A one-dimensional cluster ABCD with contact forces

The real line holds one particle A of mass 3, one particle B of mass 4, one particle C of mass 1 and one particle D of mass 1. H = Σpᵢ²/2mᵢ + Σgᵢⱼδ(xᵢ − xⱼ) over six pairs (ħ = 1), where g(AB) = 0, g(AC) = −3, g(AD) = 1, g(BC) = −2, g(BD) = −4 and g(CD) = −4. Is ABCD stable, and where is the bottom E of its spectrum?

Decimal bounds, including those on the margin of stability, are rounded outwards (lower ones down, upper ones up). Percentages come from the printed bounds.

A pair of reduced mass μ has the cusp exp(−κ|x|), with κ = −μg: κ(AB) = 0 × 12/7 = 0, κ(AC) = 3 × 3/4 = 9/4, κ(AD) = −1 × 3/4 = −3/4, κ(BC) = 2 × 4/5 = 8/5, κ(BD) = 4 × 4/5 = 16/5 and κ(CD) = 4 × 1/2 = 2. So AC is bound at −½ × 9/4 × 3 = −27/8, BC is bound at −½ × 8/5 × 2 = −8/5, BD is bound at −½ × 16/5 × 4 = −32/5 and CD is bound at −½ × 2 × 4 = −4.

Hall–Post: the internal kinetic energy is the sum of the pairs' relative ones with weights (mᵢ + mⱼ)/9, and each weight divides that pair's energy. Dropping the AD repulsion leaves E ≥ −(27/8)/(4/9) − (8/5)/(5/9) − (32/5)/(5/9) − 4/(2/9) = −6399/160 ≥ −39.9938.

Barta: E is at least the least Hψ/ψ of any positive ψ. The product ψ of the six cusps cancels every δ, and decays in each gap at the rate a = Σκ of the pairs spanning it. With vᵢ = −∂ᵢ ln ψ/mᵢ, the twelve orderings up to reflection have
ordering | a | v | Hψ/ψ = −Σ½mv² | probability
ABCD | 3/2, 63/10, 89/20 | −1/2, −6/5, 37/20, 89/20 | −5947/400 | 0.1045
ABDC | 3/2, 63/10, 117/20 | −1/2, −6/5, 9/20, 117/20 | −8187/400 | 0.0795
ACBD | 3/2, 57/20, 89/20 | −1/2, −27/20, −2/5, 89/20 | −4603/400 | 0.2310
ACDB | 3/2, 57/20, 24/5 | −1/2, −27/20, −39/20, 6/5 | −2427/400 | 0.2141
ADBC | 3/2, 149/20, 117/20 | −1/2, −119/20, 2/5, 117/20 | −14203/400 | 0.0672
ADCB | 3/2, 149/20, 24/5 | −1/2, −119/20, 53/20, 6/5 | −9787/400 | 0.0819
BACD | 24/5, 63/10, 89/20 | −6/5, −1/2, 37/20, 89/20 | −5947/400 | 0.0326
BADC | 24/5, 63/10, 117/20 | −6/5, −1/2, 9/20, 117/20 | −8187/400 | 0.0248
BCAD | 24/5, 149/20, 89/20 | −6/5, −53/20, 1, 89/20 | −7117/400 | 0.0276
BDAC | 24/5, 57/20, 117/20 | −6/5, 39/20, −1, 117/20 | −9357/400 | 0.0549
CABD | 117/20, 57/20, 89/20 | −117/20, 1, −2/5, 89/20 | −11533/400 | 0.0592
CBAD | 117/20, 149/20, 89/20 | −117/20, −2/5, 1, 89/20 | −11533/400 | 0.0227
The least value, in ADBC, proves E ≥ −14203/400 = −35.5075. The probabilities go as 1/Πa, and averaging with their unrounded values gives E ≤ −16.6570.

The v need not be a gradient. Squaring ∂ᵢ + mᵢvᵢ proves E ≥ −max Σ½mv² whenever the separation speeds of two neighbours, before and after their exchange, add up to at least −2g: 0 for AB, 6 for AC, −2 for AD, 4 for BC, 8 for BD and 8 for CD. The optimum rounds to this, with v reversed and negated in mirror images.
ordering | v | Σ½mv²
ABCD | −0.57, −1.27, 1.35, 5.48 | 19.6396
ABDC | −0.53, −1.34, 1.52, 5.39 | 19.6938
ACBD | −1.63, −1.22, 0.16, 5.45 | 19.632
ACDB | −2.2, −2.02, −0.44, 2.27 | 19.7028
ADBC | −0.33, −4.72, 0.42, 3.99 | 19.6154
ADCB | −0.46, −5.4, 1.02, 1.45 | 19.6226
BACD | −1.32, −0.62, 1.84, 5.27 | 19.64065
BADC | −1.28, −0.47, 1, 5.57 | 19.6206
BCAD | −1.59, −2.15, 1.39, 4.33 | 19.64005
BDAC | −1.22, 2.58, −0.89, 4.93 | 19.6456
CABD | −4.68, 0.91, −0.45, 3.75 | 19.6296
CBAD | −4.92, −0.36, 1, 3.39 | 19.60845
In ADBC, for instance, AD has −4.39 + 2.39 = −2 with DABC, DB has 5.14 + 2.86 = 8 with ABDC and BC has 3.57 + 0.43 = 4 with ADCB. Hence E ≥ −19.7028.

For an upper bound, let the rate in a gap depend freely on the two groups that it separates: a = 2.9 for A–BCD, 6.1 for B–ACD, 5.2 for C–ABD, 4.8 for D–ABC, 6.7 for AB–CD, 4.6 for AC–BD and 7.7 for AD–BC.
ordering | probability | v | Σ½mv² | contacts Σga
ABCD | 0.1078 | −29/30, −0.95, 1.9, 4.8 | 16.53 | −13.4 − 19.2 = −32.6
ABDC | 0.0995 | −29/30, −0.95, 1.5, 5.2 | 17.85 | −26.8 − 20.8 = −47.6
ACBD | 0.1570 | −29/30, −1.7, −0.05, 4.8 | 14.37 | −8.7 − 9.2 − 19.2 = −37.1
ACDB | 0.1235 | −29/30, −1.7, −1.5, 1.525 | 8.623 | −8.7 − 18.4 − 24.4 = −51.5
ADBC | 0.0866 | −29/30, −4.8, 0.625, 5.2 | 27.22 | 2.9 − 30.8 − 10.4 = −38.3
ADCB | 0.0738 | −29/30, −4.8, 1.6, 1.525 | 18.85 | 2.9 − 30.8 − 12.2 = −40.1
BACD | 0.0512 | −1.525, −0.2, 1.9, 4.8 | 18.04 | −20.1 − 19.2 = −39.3
BADC | 0.0473 | −1.525, −0.2, 1.5, 5.2 | 19.36 | 6.7 − 20.8 = −14.1
BCAD | 0.0446 | −1.525, −1.6, 29/30, 4.8 | 18.85 | −12.2 − 23.1 + 4.8 = −30.5
BDAC | 0.0689 | −1.525, 1.5, −0.2, 5.2 | 19.36 | −24.4 + 4.6 − 15.6 = −35.4
CABD | 0.0875 | −5.2, 0.2, −0.05, 4.8 | 25.11 | −15.6 − 19.2 = −34.8
CBAD | 0.0523 | −5.2, −0.625, 29/30, 4.8 | 27.22 | −10.4 + 4.8 = −5.6
The unrounded entries give E ≤ −18.2660, and sums of 3, 8 and 24 such functions give −18.4058, −18.5494 and −18.6459 (1.2 s).

Against E ≤ −18.6459, relative gaps are 114% for Hall–Post, 90% for Barta and 5.3% for the unrounded v, whose bound is −19.6420 (30 ms). Dropping the AD repulsion lowers that to −21.029. Uncertified, the optimum's multipliers (and the trial state) give probability 0.121 (0.144) to ACBD, 0.073 (0.109) to ACDB and 0.110 (0.105) to ABDC, the trial state's three likeliest orderings, while ⟨δ⟩ is 1.21 (1.82) for AB, 2.65 (2.44) for AC, 0.96 (1.48) for AD, 2.93 (2.86) for BC, 3.79 (3.69) for BD and 2.82 (2.70) for CD.

The same bound on the fragments gives thresholds of at least −15.7491 for A + BCD, −391/40 for AC + BD, at least −7.3577 for B + ACD, at least −6.4001 for C + ABD, at least −5.9883 for D + ABC, −4 for AB + CD and −8/5 for AD + BC. So ABCD is stable, by at least 2.8968, or about 16% of |E|.